Two electrons in Li₃H₃¹⁰⁺, with neighbouring nuclei 0.6 bohr apart

Nuclei of charges 3, 3, 3, 1, 1 and 1 are fixed on one triangle and then the other of a right prism with all edges 0.6 bohr. In atomic units and in the continuum, an electron has h = −∇²/2 − Σ Zₖ/rₖ. Bound the lowest level E of H = h₁ + h₂ + 1/r₁₂.

Final and intermediate bounds are rounded outwards (lower ones down, upper ones up). Gaps come from the printed bounds.

1. The united atom. Sharing the kinetic energy and the repulsion as 1/4, 1/4, 1/4, 1/12, 1/12, 1/12 makes H an average of ions of charge 12. Their bare ground state has ⟨r₁₂⟩ = 35/192, so Bazley's projection gives E ≥ −144 + min(192/35, 54) = −4848/35 ≥ −138.52.

2. The two lowest levels e₁ and e₂ of h. With K = (κ² − ∇²)/2, each 1/rₖ is K/κ on e^(−κrₖ) and at most K/(2κ) on its K-orthogonal complement (Coulomb Sturmians). In K's inner product their normalized overlap is S = (1 + κd)e^(−κd) at distance d. So h's nth level is at least −κ²/2 if Σ Zₖ + λₙ ≤ 2κ, where λₙ is the nth largest eigenvalue of SₖₗZₗ.
At κ = 7.68, S is at most 0.0560 (d = 0.6) and 0.0112 (d = 0.6√2), and λ₁ is at most the largest row sum with the weights 1, 1, 1, 0.11, 0.11, 0.11:
nuclei 1, 2 and 3: 3 + 6.11·0.0560 + 0.22·0.0112 ≤ 3.345
nuclei 4, 5 and 6: 1 + (3.22·0.0560 + 6·0.0112)/0.11 ≤ 3.251
As 12 + 3.345 ≤ 2·7.68, e₁ ≥ −7.68²/2 ≥ −29.50.
At κ = 7.46, S, rounded up by less than 0.001, is 0.063 and 0.014, and by interlacing λ₂ is at most the largest absolute row sum after subtracting 0.062 from every S:
nuclei 1, 2 and 3: 3·0.938 + 7·0.001 + 2·0.049 = 2.919
nuclei 4, 5 and 6: 0.938 + 5·0.001 + 6·0.049 = 1.237
As 12 + 2.919 ≤ 2·7.46, e₂ ≥ −27.83. Without repulsion, E ≥ −2·29.50 = −59.

3. Projecting on the unknown orbital. With Δ = e₂ − e₁, the dipole sum rule limits each coordinate's variance in h's ground state to 1/(2Δ), so ⟨r₁₂⟩ ≤ √(3/Δ) for two electrons in it. Bazley's bound 2e₁ + min(√(Δ/3), Δ) rises with both levels, so their lower bounds may stand in.
E ≥ −2·29.50 + min(√(1.67/3), 1.67) ≥ −58.26.

4. A trial state. Put both electrons in (1 + s)e^(−s) at the centre of charge, with s = 4.7r. Its kinetic energy is (3/14)·4.7², its self-repulsion is (5373/12544)·4.7, and its potential is 4.7·v(s), with v = 1/s − (1/s + 19/14 + 5s/7 + s²/7)e^(−2s).
Charge 9 at distance 0.6√(19/48): s ≤ 1.7743 and v ≥ 0.45896.
Charge 3 at distance 0.6√(43/48): s ≤ 2.6691 and v ≥ 0.35228.
So E ≤ (3/7)·4.7² − 9.4·(9·0.45896 + 3·0.35228) + (5373/12544)·4.7 ≤ −37.28.

Result: −58.26 ≤ E ≤ −37.28. Relative to the trial state's total binding, 37.28, the gaps are 272% (united atom), 58.3% (no repulsion) and 56.3% (sum rule). A Gaussian basis gives e₁ ≈ −20.82 and e₂ ≈ −14.08 (uncertified), with which step 3 would give −40.14.